# Superexchange as a rigorous lower bound: 5 electrons in 4 orbitals of the radical C[C]=S with its C1–H6 bond stretched to 1.55 Å

The radical C₂H₃S (SMILES C[C]=S, with its heavy atoms numbered from the left), with its C1–H6 bond stretched from 1.09 to 1.55 Å. Bond lengths in Å: C2–S 1.57. We keep 5 electrons in 4 atom-centred combinations of ROHF/6-31G* orbitals of the doublet, and freeze the other 26. They are 1 = sp(C1→H6), 2 = s(H6), 3 = sp(C2), 4 = p(S). Only the Coulomb integrals (pp|qq) are kept, and the mean field of the others is included in h.

H = Σ h_pq E_pq + ½ Σ (pq|rs) (E_pq E_rs − δ_qr E_ps), where E_pq = a†_p↑ a_q↑ + a†_p↓ a_q↓. It is defined by these rounded integrals, in units of 10 millihartree, with h_pq = h_qp and (pq|rs) = (qp|rs) = (rs|pq). Any others are zero.
h11 = −155, h22 = −135, h33 = −159, h44 = −140, h12 = −20, h13 = −3, h14 = 1, h34 = 9
(11|11) = 68, (11|22) = 38, (11|33) = 30, (11|44) = 18, (22|22) = 71, (22|33) = 21, (22|44) = 14, (33|33) = 60, (33|44) = 27, (44|44) = 47

Proved bounds are rounded outwards, and the gaps between them come from the printed numbers. Means, estimates and other approximate numbers below are rounded one at a time, so a list of them can miss its exact total in the last digit, and one that shows as zero may just be small. The bounds and gains that are used to compare choices come from unrounded coefficients, so a proof with rounded ones can differ from them. Choices that are combined are tuned again together, so their gains do not simply add.

The aim is to bound the lowest energy E of 5 electrons from below, starting from the limit of weak hopping. Write n_p = E_pp, T_pq = E_pq + E_qp and S_p for the spin in orbital p, with numbers in place of subscripts, as in T12.

## Charges, spins and hops

H = D − 20 T12 − 3 T13 + T14 + 9 T34,
where D depends only on the occupations. It is Σ h_pp n_p, plus (pp|pp) for each doubly occupied orbital, plus (pp|qq) n_p n_q for each p < q.

Writing the occupations of orbitals 1 to 4 in a row, D is lowest for 1112, where it is −475. If the hops t T_pq between two singly occupied orbitals lead to occupations that are higher by Δ and Δ′, second-order perturbation theory lowers their singlet by J ≈ 2t²/Δ + 2t²/Δ′. That is Anderson's superexchange, which is an estimate and not a bound.

| hop | t | rise in D | estimated J |
| --- | --- | --- | --- |
| T12 | −20 | 27 (to 2012), 36 (to 0212) | 51.85 |
| T13 | −3 | 41 (to 2102), 27 (to 0122) | 1.11 |
| T14 | 1 | 33 (to 2111) | none |
| T34 | 9 | 13 (to 1121) | none |

## A trial state

H is small enough to diagonalize numerically, so we use the ground state to choose the total spin and up to six ways to pair the spins. Start from a spin state Φ with the occupations 1112, creating the electrons in the order of their orbitals. A bracket [pq] means that the spins of p and q are ↑↓ − ↓↑, and any other lone spin is up. Then mix in the hops, with amplitudes that are tuned between 0 and twice the estimate −t/Δ, and rounded:
Φ = [12]
X = 0.43 E12 + 0.38 E21 + 0.06 E13 + 0.08 E31 − 0.03 E14 − 0.6 E34
ψ = (1 + X + X²/2) Φ
Summing exactly over its determinants gives, for the main couplings and hops,
⟨S1·S2⟩ ≈ −0.53
⟨T12⟩ ≈ 1.81, ⟨T34⟩ ≈ −0.79
The hops contribute −43.56 to its energy and the rest of H −463.14, both rounded up, so E ≤ −506.70.

## Completing the square on each hop

When orbitals p and q hold two electrons, T_pq connects only their singlet |s⟩ to |20⟩ and |02⟩, each with the amplitude √2. For any α, α′ > 0 take the vectors x = α|20⟩ + √2 t|s⟩ and y = α′|02⟩ + √2 t|s⟩. The nonnegative operator xx†/α + yy†/α′ is then that part of t T_pq, plus α|20⟩⟨20| + α′|02⟩⟨02| + J|s⟩⟨s|. When they hold one or three electrons, T_pq has the eigenvalues ±1, so t T_pq + |t| ≥ 0. Altogether,
t T_pq ≥ −F(n_p, n_q) − J |s⟩⟨s|, with J = 2t²/α + 2t²/α′,
where F(2, 0) = α, F(0, 2) = α′, F = |t| when n_p + n_q is odd, and F = 0 otherwise. On singly occupied orbitals |s⟩⟨s| = ¼ − S_p·S_q.

A larger α gives a smaller J, but it is taken from the energy of the ionic occupations, which mustn't sink below the rest. So α can be about Δ, less |t| for each other hop that the transfer leaves with an odd number of electrons, plus the spin energy that the transfer destroys. Occupations with two transfers limit the sum of two α, and at a fixed sum, Σ t²/α is least with each α in proportion to |t|. These values were tuned numerically, and each J is rounded up. To allow for rounding, the tuning for a proof keeps 1.5 millihartree to spare on all the occupations but those of Φ.

| hop | Σ of the sizes of the other hops at its ends | α | α′ | J |
| --- | --- | --- | --- | --- |
| T12 | 4 | 53 | 57 | 29.13 |
| T13 | 30 | 50 | 4.5 | 4.36 |
| T14 | 32 | 63 | 5.3 | 0.41 |
| T34 | 4 | 29 | 5.5 | 35.05 |

A hop that has an odd number of electrons in 1112 itself would lose a whole |t| there. But its two values of F need only have a product of at least t², so move most of the cost to the other side:
T14: F(2, 1) = 10 and F(1, 2) = 0.1
T34: F(2, 1) = 15 and F(1, 2) = 5.4

Now H is at least D − Σ F plus spin terms. These are −J/4 for each hop whose orbitals are both singly occupied, and the Heisenberg model
29.13 S1·S2 + 4.36 S1·S3 + 0.41 S1·S4 + 35.05 S3·S4

## Bounding the spins

In 1112 only orbitals 1, 2 and 3 have spins, so concentrate on the couplings among those, and bound each of the others by itself. Each S_p·S_q lies between −¾ and ¼, which gives about −25.12. But a spin can't satisfy all its couplings at once, so split the model into clusters and bound each whole. Three spins with the couplings a, b and c have their lowest doublet at −(a + b + c)/4 − ½ √(a² + b² + c² − ab − bc − ca), because adding (a + b + c)/4 leaves an operator whose square is constant on doublets.

- 29.13 S1·S2 + 4.36 S1·S3 has a, b, c = 29.13, 4.36, 0, so the lowest doublet is near −21.98 and the state with all spins up near 8.37. It is at least −21.98.

With −J/4 for each hop between lone spins, summed and rounded down, the spin terms in 1112 are at least −21.98 − 8.38 = −30.36.

## Checking the occupations

An empty or doubly occupied orbital has no spin, so it drops out of its clusters, and what is left of each is bounded in the same way, rounding down. What remains is a classical problem: to find the lowest total among the 16 ways to occupy the orbitals. The closest contenders are these.

| occupations | D − D(1112) | Σ F | spin terms, at least | total |
| --- | --- | --- | --- | --- |
| 1112 | 0 | 5.5 | −30.36 | −35.86 |
| 1121 | 13 | 18 | −29.55 | −34.55 |
| 2012 | 27 | 61.4 | 0 | −34.4 |
| 2111 | 33 | 33 | −35.06 | −35.06 |
| 0212 | 36 | 70.7 | 0 | −34.7 |
| 2102 | 41 | 75.5 | 0 | −34.5 |
| 0221 | 44 | 77.5 | 0 | −33.5 |
| 2021 | 45 | 78 | 0 | −33 |
| 2120 | 78 | 112 | 0 | −34 |

The other 7 have totals of at least −16.83. Hence E ≥ −475 − 35.86 = −510.86.

The lower bound is at most 4.16 below the upper bound. Evaluating each nonnegative part in ψ shows where that slack lies.

| part | slack |
| --- | --- |
| the squares for T12 | 0.52 |
| the squares for T34 | 0.20 |
| the squares for the weaker hops | 2.58 |
| the bounds on the spin terms | 0.14 |
| occupations whose total isn't the lowest | 0.72 |

## Letting α depend on the other orbitals

A transfer can cost much less once other electrons have moved, and a single α has to respect the cheapest case. The least rise in D for each of the main hops between lone spins, first from 1112 and then from any occupations with one electron at each of its ends, is: T12, 27 and 27; T13, 27 and 1.

The other orbitals' occupations commute with T_pq, so its squares may depend on them. When they differ from those in 1112, use other values β and β′ in place of α and α′. The singlet then costs 2t²/β + 2t²/β′, and any excess over J, rounded up, becomes F(1, 1).

With everything optimized again and nothing rounded, the bound would be about −510.09 without any β. From there, using β for one hop would gain (computed, not proved): T12, 0.56; T13, 0.78. Doing it for all of these would gain 0.78. A hop can help with others though not alone, so start from all of them, and leave out each in turn, smallest gain first, if nine tenths of that total remains. Do it for T13.

| hop | α | α′ | J | β, β′ and F(1, 1) |
| --- | --- | --- | --- | --- |
| T12 | 52 | 59 | 28.95 | none |
| T13 | 48 | 39 | 0.84 | 6, 2.8, 8.59 |
| T14 | 73 | 1.9 | 1.09 | none |
| T34 | 18 | 6.8 | 32.83 | none |

T14: F(2, 1) = 11 and F(1, 2) = 0.1
T34: F(2, 1) = 14 and F(1, 2) = 5.79

The clusters become
- 28.95 S1·S2 + 0.84 S1·S3 has a, b, c = 28.95, 0.84, 0, so the lowest doublet is near −21.72 and the state with all spins up near 7.45. It is at least −21.72.

With −J/4 for each hop between lone spins, summed and rounded down, the spin terms in 1112 are at least −21.72 − 7.45 = −29.17.

| occupations | D − D(1112) | Σ F | spin terms, at least | total |
| --- | --- | --- | --- | --- |
| 1112 | 0 | 5.89 | −29.17 | −35.06 |
| 1121 | 13 | 17 | −30.05 | −34.05 |
| 2012 | 27 | 60.79 | 0 | −33.79 |
| 0122 | 27 | 60.9 | 0 | −33.9 |
| 2111 | 33 | 34 | −32.84 | −33.84 |
| 0212 | 36 | 69.69 | 0 | −33.69 |
| 2102 | 41 | 74.8 | 0 | −33.8 |
| 0221 | 44 | 76.8 | 0 | −32.8 |
| 2021 | 45 | 77 | 0 | −32 |
| 2120 | 78 | 111 | 0 | −33 |

The other 6 have totals of at least −20.36. Hence E ≥ −475 − 35.06 = −510.06.

The lower bound is at most 3.36 below the upper bound. Evaluating each nonnegative part in ψ shows where that slack lies.

| part | slack |
| --- | --- |
| the squares for T12 | 0.49 |
| the squares for T34 | 0.32 |
| the squares for the weaker hops | 1.78 |
| the bounds on the spin terms | 0.12 |
| occupations whose total isn't the lowest | 0.65 |

## Result

So −510.06 ≤ E ≤ −506.70 is proved for this Hamiltonian. The window is 3.36 wide (about 34 millihartree). Diagonalizing in floating point gives E ≈ −507.13, which isn't part of the proof.

# The same method for 5 electrons in 4 orbitals of the radical C[C]=S with its C1–H6 bond stretched to 2.30 Å

The radical C₂H₃S (SMILES C[C]=S, with its heavy atoms numbered from the left), with its C1–H6 bond stretched from 1.09 to 2.30 Å. Bond lengths in Å: C2–S 1.57. We keep 5 electrons in 4 atom-centred combinations of ROHF/6-31G* orbitals of the doublet, and freeze the other 26. They are 1 = sp(C1→H6), 2 = s(H6), 3 = sp(C2), 4 = p(S). Only the Coulomb integrals (pp|qq) are kept, and the mean field of the others is included in h.

H = Σ h_pq E_pq + ½ Σ (pq|rs) (E_pq E_rs − δ_qr E_ps), where E_pq = a†_p↑ a_q↑ + a†_p↓ a_q↓. It is defined by these rounded integrals, in units of 10 millihartree, with h_pq = h_qp and (pq|rs) = (qp|rs) = (rs|pq). Any others are zero.
h11 = −140, h22 = −120, h33 = −155, h44 = −139, h12 = −9, h13 = −3, h14 = 1, h34 = 9
(11|11) = 59, (11|22) = 27, (11|33) = 29, (11|44) = 18, (22|22) = 60, (22|33) = 18, (22|44) = 13, (33|33) = 60, (33|44) = 27, (44|44) = 47

The aim is to bound the lowest energy E of 5 electrons from below, starting from the limit of weak hopping.

## Charges, spins and hops

H = D − 9 T12 − 3 T13 + T14 + 9 T34,
where D depends only on the occupations. It is Σ h_pp n_p, plus (pp|pp) for each doubly occupied orbital, plus (pp|qq) n_p n_q for each p < q.

Writing the occupations of orbitals 1 to 4 in a row, D is lowest for 1112, where it is −456.

| hop | t | rise in D | estimated J |
| --- | --- | --- | --- |
| T12 | −9 | 33 (to 2012), 32 (to 0212) | 9.97 |
| T13 | −3 | 36 (to 2102), 25 (to 0122) | 1.22 |
| T14 | 1 | 27 (to 2111) | none |
| T34 | 9 | 13 (to 1121) | none |

## A trial state

H is small enough to diagonalize numerically, so we use the ground state to choose the total spin and up to six ways to pair the spins. Start from a spin state Φ with the occupations 1112, creating the electrons in the order of their orbitals. A bracket [pq] means that the spins of p and q are ↑↓ − ↓↑, and any other lone spin is up. Then mix in the hops, with amplitudes that are tuned between 0 and twice the estimate −t/Δ, and rounded:
Φ = [12]
X = 0.23 E12 + 0.25 E21 + 0.09 E13 + 0.09 E31 − 0.04 E14 − 0.56 E34
ψ = (1 + X + X²/2) Φ
Summing exactly over its determinants gives, for the main couplings and hops,
⟨S1·S2⟩ ≈ −0.62, ⟨S1·S3⟩ ≈ 0.00
⟨T12⟩ ≈ 1.47, ⟨T13⟩ ≈ 0.16, ⟨T34⟩ ≈ −0.80
The hops contribute −20.939 to its energy and the rest of H −447.906, both rounded up, so E ≤ −468.84.

## Completing the square on each hop

These values were tuned numerically, and each J is rounded up.

| hop | Σ of the sizes of the other hops at its ends | α | α′ | J |
| --- | --- | --- | --- | --- |
| T12 | 4 | 40 | 31 | 9.28 |
| T13 | 19 | 32 | 6.4 | 3.38 |
| T14 | 21 | 30 | 8.1 | 0.32 |
| T34 | 4 | 46 | 10 | 19.73 |

A hop that has an odd number of electrons in 1112 itself would lose a whole |t| there. But its two values of F need only have a product of at least t², so move most of the cost to the other side:
T14: F(2, 1) = 11 and F(1, 2) = 0.1
T34: F(2, 1) = 15 and F(1, 2) = 5.4

Now H is at least D − Σ F plus spin terms. These are −J/4 for each hop whose orbitals are both singly occupied, and the Heisenberg model
9.28 S1·S2 + 3.38 S1·S3 + 0.32 S1·S4 + 19.73 S3·S4

## Bounding the spins

In 1112 only orbitals 1, 2 and 3 have spins, so concentrate on the couplings among those, and bound each of the others by itself. Each S_p·S_q lies between −¾ and ¼, which gives about −9.50. But a spin can't satisfy all its couplings at once, so split the model into clusters and bound each whole.

- 9.28 S1·S2 + 3.38 S1·S3 has a, b, c = 9.28, 3.38, 0, so the lowest doublet is near −7.23 and the state with all spins up near 3.17. It is at least −7.24.

With −J/4 for each hop between lone spins, summed and rounded down, the spin terms in 1112 are at least −7.24 − 3.17 = −10.41.

## Checking the occupations

What remains is a classical problem: to find the lowest total among the 16 ways to occupy the orbitals. The closest contenders are these.

| occupations | D − D(1112) | Σ F | spin terms, at least | total |
| --- | --- | --- | --- | --- |
| 1112 | 0 | 5.5 | −10.41 | −15.91 |
| 1121 | 13 | 18 | −9.6 | −14.6 |
| 2111 | 27 | 23 | −19.74 | −15.74 |
| 0212 | 32 | 47.5 | 0 | −15.5 |
| 2012 | 33 | 48.4 | 0 | −15.4 |
| 2102 | 36 | 51 | 0 | −15 |
| 0221 | 39 | 53.4 | 0 | −14.4 |
| 2021 | 52 | 66 | 0 | −14 |
| 2120 | 71 | 85 | 0 | −14 |

The other 7 have totals of at least −0.44. Hence E ≥ −456 − 15.91 = −471.91.

The lower bound is at most 3.07 below the upper bound.

| part | slack |
| --- | --- |
| the squares for T12 | 0.25 |
| the squares for T13 | 1.18 |
| the squares for T14 | 0.84 |
| the squares for T34 | 0.13 |
| the bounds on the spin terms | 0.25 |
| occupations whose total isn't the lowest | 0.40 |
| rounding of the total and of the rows above | 0.02 |

## Letting α depend on the other orbitals

The least rise in D for each of the main hops between lone spins, first from 1112 and then from any occupations with one electron at each of its ends, is: T12, 32 and 26; T13, 25 and 7.

The other orbitals' occupations commute with T_pq, so its squares may depend on them. When they differ from those in 1112, use other values β and β′ in place of α and α′.

With everything optimized again and nothing rounded, the bound would be about −471.49 without any β. From there, using β for one hop would gain (computed, not proved): T12, 0.54; T13, 0.97. Doing it for all of these would gain 0.97. A hop can help with others though not alone, so start from all of them, and leave out each in turn, smallest gain first, if nine tenths of that total remains. Do it for T13.

| hop | α | α′ | J | β, β′ and F(1, 1) |
| --- | --- | --- | --- | --- |
| T12 | 38 | 35 | 8.9 | none |
| T13 | 28 | 28 | 1.29 | 5.9, 1.9, 11.24 |
| T14 | 37 | 2.2 | 0.97 | none |
| T34 | 38 | 12 | 17.77 | none |

T14: F(2, 1) = 12 and F(1, 2) = 0.09
T34: F(2, 1) = 14 and F(1, 2) = 5.79

The clusters become
- 8.9 S1·S2 + 1.29 S1·S3 has a, b, c = 8.9, 1.29, 0, so the lowest doublet is near −6.71 and the state with all spins up near 2.55. It is at least −6.72.

With −J/4 for each hop between lone spins, summed and rounded down, the spin terms in 1112 are at least −6.72 − 2.55 = −9.27.

| occupations | D − D(1112) | Σ F | spin terms, at least | total |
| --- | --- | --- | --- | --- |
| 1112 | 0 | 5.88 | −9.27 | −15.15 |
| 1121 | 13 | 17 | −9.88 | −13.88 |
| 0122 | 25 | 39.2 | 0 | −14.2 |
| 2111 | 27 | 24 | −17.78 | −14.78 |
| 0212 | 32 | 45.99 | 0 | −13.99 |
| 2012 | 33 | 46.79 | 0 | −13.79 |
| 2102 | 36 | 49 | 0 | −13 |
| 0221 | 39 | 51.9 | 0 | −12.9 |
| 2021 | 52 | 64 | 0 | −12 |
| 2120 | 71 | 84 | 0 | −13 |

The other 6 have totals of at least −8.28. Hence E ≥ −456 − 15.15 = −471.15.

The lower bound is at most 2.31 below the upper bound.

| part | slack |
| --- | --- |
| the squares for T12 | 0.14 |
| the squares for T13 | 0.77 |
| the squares for T14 | 0.48 |
| the squares for T34 | 0.23 |
| the bounds on the spin terms | 0.18 |
| occupations whose total isn't the lowest | 0.50 |
| rounding of the total and of the rows above | 0.01 |

## Result

So −471.15 ≤ E ≤ −468.84 is proved for this Hamiltonian. The window is 2.31 wide (about 23 millihartree). Diagonalizing in floating point gives E ≈ −468.93, which isn't part of the proof.

# The same method for 4 electrons in 5 orbitals of vinyllithium with its C2–H4 bond stretched to 1.70 Å

Vinyllithium (C₂H₃Li, SMILES [Li]C=C, with its heavy atoms numbered from the left), with its C2–H4 bond stretched from 1.09 to 1.70 Å. Bond lengths in Å: C2–C3 1.33. We keep 4 electrons in 5 atom-centred combinations of RHF/6-31G orbitals, and freeze the other 14. They are 1 = sp(C2→H4), 2 = s(H4), 3 = p(C2), 4 = p(C3), 5 = p(Li). Only the Coulomb integrals (pp|qq) and the larger exchange integrals (pq|pq) are kept, and the mean field of the others is included in h.

H = Σ h_pq E_pq + ½ Σ (pq|rs) (E_pq E_rs − δ_qr E_ps), where E_pq = a†_p↑ a_q↑ + a†_p↓ a_q↓. It is defined by these rounded integrals, in units of 10 millihartree, with h_pq = h_qp and (pq|rs) = (qp|rs) = (rs|pq). Any others are zero.
h11 = −147, h22 = −121, h33 = −138, h44 = −117, h55 = −58, h12 = −18, h34 = −15, h35 = −6, h45 = −2
(11|11) = 67, (11|22) = 35, (11|33) = 57, (11|44) = 31, (11|55) = 18, (22|22) = 67, (22|33) = 29, (22|44) = 20, (22|55) = 13, (33|33) = 63, (33|44) = 33, (33|55) = 19, (44|44) = 60, (44|55) = 16, (55|55) = 22
(13|13) = 5

The aim is to bound the lowest energy E of 4 electrons from below, starting from the limit of weak hopping.

## Charges, spins and hops

An exchange integral K = (pq|pq) contributes −2K S_p·S_q − ½ K n_p n_q, and also moves a pair between the occupations (n_p, n_q) = (2, 0) and (0, 2) with the amplitude K. Adding K to the energy of each of those two makes that pair hopping a square. Dropping these squares leaves
H ≥ D − 18 T12 − 15 T34 − 6 T35 − 2 T45 − 10 S1·S3,
where D depends only on the occupations. It is Σ h_pp n_p, plus (pp|pp) for each doubly occupied orbital, plus ((pp|qq) − ½ K) n_p n_q for each p < q, less K where they hold (2, 0) or (0, 2).

Writing the occupations of orbitals 1 to 5 in a row, D is lowest for 11110, where it is −320.5.

| hop | t | rise in D | estimated J |
| --- | --- | --- | --- |
| T12 | −18 | 42.5 (to 20110), 21.5 (to 02110) | 45.39 |
| T34 | −15 | 41.5 (to 11200), 15.5 (to 11020) | 39.88 |
| T35 | −6 | 10.5 (to 11011) | none |
| T45 | −2 | 25 (to 11101) | none |

## A trial state

H is small enough to diagonalize numerically, so we use the ground state to choose the total spin and up to six ways to pair the spins. Start from a spin state Φ with the occupations 11110, creating the electrons in the order of their orbitals. A bracket [pq] means that the spins of p and q are ↑↓ − ↓↑. Then mix in the hops, with amplitudes that are tuned between 0 and twice the estimate −t/Δ, and rounded:
Φ = 10[12][34] − [13][24]
X = 0.34 E12 + 0.45 E21 + 0.28 E34 + 0.49 E43 + 0.32 E53 + 0.16 E54
ψ = (1 + X + X²/2) Φ
Summing exactly over its determinants gives, for the main couplings and hops,
⟨S1·S2⟩ ≈ −0.56, ⟨S1·S3⟩ ≈ 0.03, ⟨S3·S4⟩ ≈ −0.52
⟨T12⟩ ≈ 1.67, ⟨T34⟩ ≈ 1.57, ⟨T35⟩ ≈ 0.51
The hops contribute −57.75 to its energy and the rest of H −307.07, both rounded up, so E ≤ −364.82.

## Completing the square on each hop

These values were tuned numerically, and each J is rounded up.

| hop | Σ of the sizes of the other hops at its ends | α | α′ | J |
| --- | --- | --- | --- | --- |
| T12 | 0 | 49 | 48 | 26.73 |
| T34 | 8 | 44 | 38 | 22.07 |
| T35 | 17 | 3.2 | 35 | 24.56 |
| T45 | 21 | 2.6 | 33 | 3.32 |

A hop that has an odd number of electrons in 11110 itself would lose a whole |t| there. But its two values of F need only have a product of at least t², so move most of the cost to the other side:
T35: F(0, 1) = 11 and F(1, 0) = 3.28
T45: F(0, 1) = 10 and F(1, 0) = 0.4

Now H is at least D − Σ F plus spin terms. These are −J/4 for each hop whose orbitals are both singly occupied, and the Heisenberg model
26.73 S1·S2 − 10 S1·S3 + 22.07 S3·S4 + 24.56 S3·S5 + 3.32 S4·S5

## Bounding the spins

In 11110 only orbitals 1, 2, 3 and 4 have spins, so concentrate on the couplings among those, and bound each of the others by itself. Each S_p·S_q lies between −¾ and ¼, which gives about −39.10. But a spin can't satisfy all its couplings at once, so split the model into clusters and bound each whole. The formula for three spins also gives the lowest singlet of four spins, with a, b, c = J12 + J34, J13 + J24, J14 + J23 in terms of their couplings. Every level of four spins that isn't a singlet appears among the four states with one spin down.

- 26.73 S1·S2 − 10 S1·S3 + 22.07 S3·S4 has a, b, c = 48.8, −10, 0, so the lowest singlet is near −36.95, the lowest state with one spin down near −15.74 and the state with all spins up near 9.70. It is at least −36.95.

With −J/4 for each hop between lone spins, summed and rounded down, the spin terms in 11110 are at least −36.95 − 12.2 = −49.15.

## Checking the occupations

What remains is a classical problem: to find the lowest total among the 45 ways to occupy the orbitals. The closest contenders are these.

| occupations | D − D(11110) | Σ F | spin terms, at least | total |
| --- | --- | --- | --- | --- |
| 11110 | 0 | 3.68 | −49.15 | −52.83 |
| 11020 | 15.5 | 40.6 | −26.74 | −51.84 |
| 01111 | 16.5 | 18 | −49.96 | −51.46 |
| 02110 | 21.5 | 51.68 | −22.08 | −52.26 |
| 11101 | 25 | 25 | −51.88 | −51.88 |
| 20011 | 27.5 | 75 | −3.32 | −50.82 |
| 20020 | 38.5 | 89.6 | 0 | −51.1 |
| 02200 | 43.5 | 95.2 | 0 | −51.7 |
| 20002 | 66.5 | 117 | 0 | −50.5 |

The other 36 have totals of at least −45.56. Hence E ≥ −320.5 − 52.83 = −373.33.

The lower bound is at most 8.51 below the upper bound.

| part | slack |
| --- | --- |
| the squares for T12 | 1.96 |
| the squares for T34 | 1.86 |
| the squares for T35 | 0.63 |
| the squares for T45 | 0.09 |
| the squares for pair hopping | 0.22 |
| the bounds on the spin terms | 0.03 |
| occupations whose total isn't the lowest | 3.72 |

## Letting α depend on the other orbitals

The least rise in D for each of the main hops between lone spins, first from 11110 and then from any occupations with one electron at each of its ends, is: T12, 21.5 and 2; T34, 15.5 and −4.

The other orbitals' occupations commute with T_pq, so its squares may depend on them. When they differ from those in 11110, use other values β and β′ in place of α and α′.

With everything optimized again and nothing rounded, the bound would be about −372.64 without any β. From there, using β for one hop would gain (computed, not proved): T12, 1.97; T34, 1.39. Doing it for all of these would gain 3.39. A hop can help with others though not alone, so start from all of them, and leave out each in turn, smallest gain first, if nine tenths of that total remains. Do it for T12 and T34.

| hop | α | α′ | J | β, β′ and F(1, 1) |
| --- | --- | --- | --- | --- |
| T12 | 64 | 43 | 25.2 | 44, 52, 1.99 |
| T34 | 59 | 34 | 20.87 | 36, 40, 2.88 |
| T35 | 3.9 | 41 | 20.22 | none |
| T45 | 2.2 | 30 | 3.91 | none |

T35: F(0, 1) = 13 and F(1, 0) = 2.77
T45: F(0, 1) = 11 and F(1, 0) = 0.37

The clusters become
- 25.2 S1·S2 − 10 S1·S3 + 20.87 S3·S4 has a, b, c = 46.07, −10, 0, so the lowest singlet is near −34.92, the lowest state with one spin down near −14.94 and the state with all spins up near 9.02. It is at least −34.92.

With −J/4 for each hop between lone spins, summed and rounded down, the spin terms in 11110 are at least −34.92 − 11.52 = −46.44.

| occupations | D − D(11110) | Σ F | spin terms, at least | total |
| --- | --- | --- | --- | --- |
| 11110 | 0 | 3.14 | −46.44 | −49.58 |
| 11011 | 10.5 | 29.99 | −29.12 | −48.61 |
| 01111 | 16.5 | 20.88 | −45.02 | −49.4 |
| 02110 | 21.5 | 49.02 | −20.88 | −48.4 |
| 11101 | 25 | 27.99 | −46.04 | −49.03 |
| 20011 | 27.5 | 72 | −3.92 | −48.42 |
| 11200 | 41.5 | 64.89 | −25.2 | −48.59 |
| 20110 | 42.5 | 70.02 | −20.88 | −48.4 |
| 02200 | 43.5 | 91.9 | 0 | −48.4 |
| 20002 | 66.5 | 115 | 0 | −48.5 |

The other 35 have totals of at least −47.89. Hence E ≥ −320.5 − 49.58 = −370.08.

The lower bound is at most 5.26 below the upper bound.

| part | slack |
| --- | --- |
| the squares for T12 | 1.61 |
| the squares for T34 | 1.49 |
| the squares for T35 | 0.34 |
| the squares for T45 | 0.05 |
| the squares for pair hopping | 0.22 |
| the bounds on the spin terms | 0.04 |
| occupations whose total isn't the lowest | 1.51 |

## Result

So −370.08 ≤ E ≤ −364.82 is proved for this Hamiltonian. The window is 5.26 wide (about 53 millihartree). Diagonalizing in floating point gives E ≈ −367.06, which isn't part of the proof.